Rydberg blockade on a king's graph with vacancies (11 atoms), at detuning Δ = 1

11 atoms sit on a square grid of spacing 1 (dots are empty):
  1  2  .  3
  .  .  4  5
  6  7  8  9
  .  . 10 11
A radius of 1.6 blockades 19 pairs: 1–2, 2–4, 3–4, 3–5, 4–5, 4–7, 4–8, 4–9, 5–8, 5–9, 6–7, 7–8, 7–10, 8–9, 8–10, 8–11, 9–10, 9–11, 10–11. No such pair may be doubly excited. In units of half the Rabi frequency, H = −Σ σˣᵢ − Δk on the allowed configurations, where k counts excited atoms and Δ = 1. Bound the lowest energy E₀.

Bounds, including those on Hψ/ψ, ⟨k⟩ and the cliques' levels, are rounded outwards (lower ones down, upper ones up). Widths come from the printed bounds.

Keeping the blockade only inside the cliques {1,2}, {3,4,5}, {6,7}, {8,9,10,11} enlarges the space, which can only lower the energy. Each clique is then a superatom whose drive grows as √size, with lowest level −(1 + √(1 + 4×4))/2 > −2.562, −(1 + √(1 + 4×3))/2 > −2.303 and −(1 + √(1 + 4×2))/2 = −2, so E₀ ≥ −2.562 − 2.303 − 2×2 = −8.865.

Off-diagonal elements are ≤ 0, so E₀ ≥ min Hψ/ψ for any ψ > 0 (Barta). The N(k) configurations with k excitations leave at most F(k) atoms free to be excited. Take ψ = 0.75ᵏ. Then Hψ/ψ (last column) is lowest for an excited set that leaves the most free:
k | N | such a set | its free atoms | F | −k/0.75 − k − 0.75F ≥
0 | 1 | {} | {1…11} | 11 | −8.25
1 | 11 | {1} | {3…11} | 9 | −9.09
2 | 36 | {1,6} | {3,4,5,8,9,10,11} | 7 | −9.92
3 | 46 | {1,3,6} | {8,9,10,11} | 4 | −10
4 | 20 | {1,3,6,8} | {} | 0 | −9.34
So this ψ gives E₀ ≥ −10.00. From above, ψ = 0.9ᵏ weights the rows by N×0.81ᵏ ≈ 1, 8.91, 23.6, 24.4, 8.61. The unrounded weights give ⟨k⟩ ≥ 2.4618, so E₀ ≤ −(1 + 2/0.9)⟨k⟩ ≤ −7.93.

Now let ψ be any function of k. Barta gives E₀ ≥ −9.73 if every ratio r(k) = ψ(k+1)/ψ(k) has F(k)r(k) ≤ 9.73 − k − k/r(k−1). Rounding each down:
  r(0) = 9.73/11 → 0.884
  r(1) = (9.73 − 1 − 1/0.884)/9 → 0.844
  r(2) = (9.73 − 2 − 2/0.844)/7 → 0.765
  r(3) = (9.73 − 3 − 3/0.765)/4 → 0.702
and finally 9.73 − 4 − 4/0.702 ≈ 0.032 ≥ 0. This is a tridiagonal eigenproblem with squared off-diagonals (k+1)F(k) = 11, 18, 21, 16. Rayleigh's upper bound replaces F(k) by its mean (k+1)N(k+1)/N(k), giving 11, 2²×36/11 ≈ 13.1, 3²×46/36 ≈ 11.5, 4²×20/46 ≈ 6.96.

Or each excited atom brings its own factor:
atoms | neighbours | factor | true occupation ≈
1 | 1: {2} | 1 | 0.39
6 | 6: {7} | 1.01 | 0.55
2 | 2: {1,4} | 1 | 0.27
3 | 3: {4,5} | 0.85 | 0.45
11 | 11: {8,9,10} | 0.71 | 0.28
5 | 5: {3,4,8,9} | 0.71 | 0.14
7 | 7: {4,6,8,10} | 0.98 | 0.12
10 | 10: {7,8,9,11} | 0.7 | 0.15
9 | 9: {4,5,8,10,11} | 0.61 | 0.11
4 | 4: {2,3,5,7,8,9} | 0.7 | 0.05
8 | 8: {4,5,7,9,10,11} | 0.59 | 0.07
Of the 114 configurations, none is worse than the first of these three:
  {3,6,8} excited, {1,2} free: −3 − 1/0.85 − 1/1.01 − 1/0.59 − 2×1 ≥ −8.862
  {2,3,6,8} excited, none free: −4 − 1/1 − 1/0.85 − 1/1.01 − 1/0.59 ≥ −8.862
  {1,3,6,8} excited, none free: −4 − 1/1 − 1/0.85 − 1/1.01 − 1/0.59 ≥ −8.862
So E₀ ≥ −8.862, against −10.00 with one factor.

Barta's and Rayleigh's bounds, each optimized separately, with parameters counted after symmetry and widths relative to the 4.2388 that driving provably gains below −4:
  ψ(k), from the two tridiagonal eigenvalues (4 parameters): [−9.7216, −7.9525], 42%
  a factor per excited atom (11 parameters): [−8.8505, −8.2057], 15%
  × a function of k (14 parameters): [−8.7856, −8.2080], 14%
  × a factor per free atom (21 parameters): [−8.3907, −8.2366], 3.6%
  × pair factors at distance 2 in the blockade graph (36 parameters): [−8.3453, −8.2372], 2.6%
  eigenvector (all 114 configurations): [−8.2389, −8.2388]

Elsewhere ψ(k) gives [−2.47, −2.25] at Δ = −4, [−7.27, −5.81] at Δ = 0, [−12.60, −10.77] at Δ = 2 and [−80.79, −80.34] at Δ = 20. For large Δ the ends approach −4Δ − 16/Δ and −4Δ − 6.96/Δ.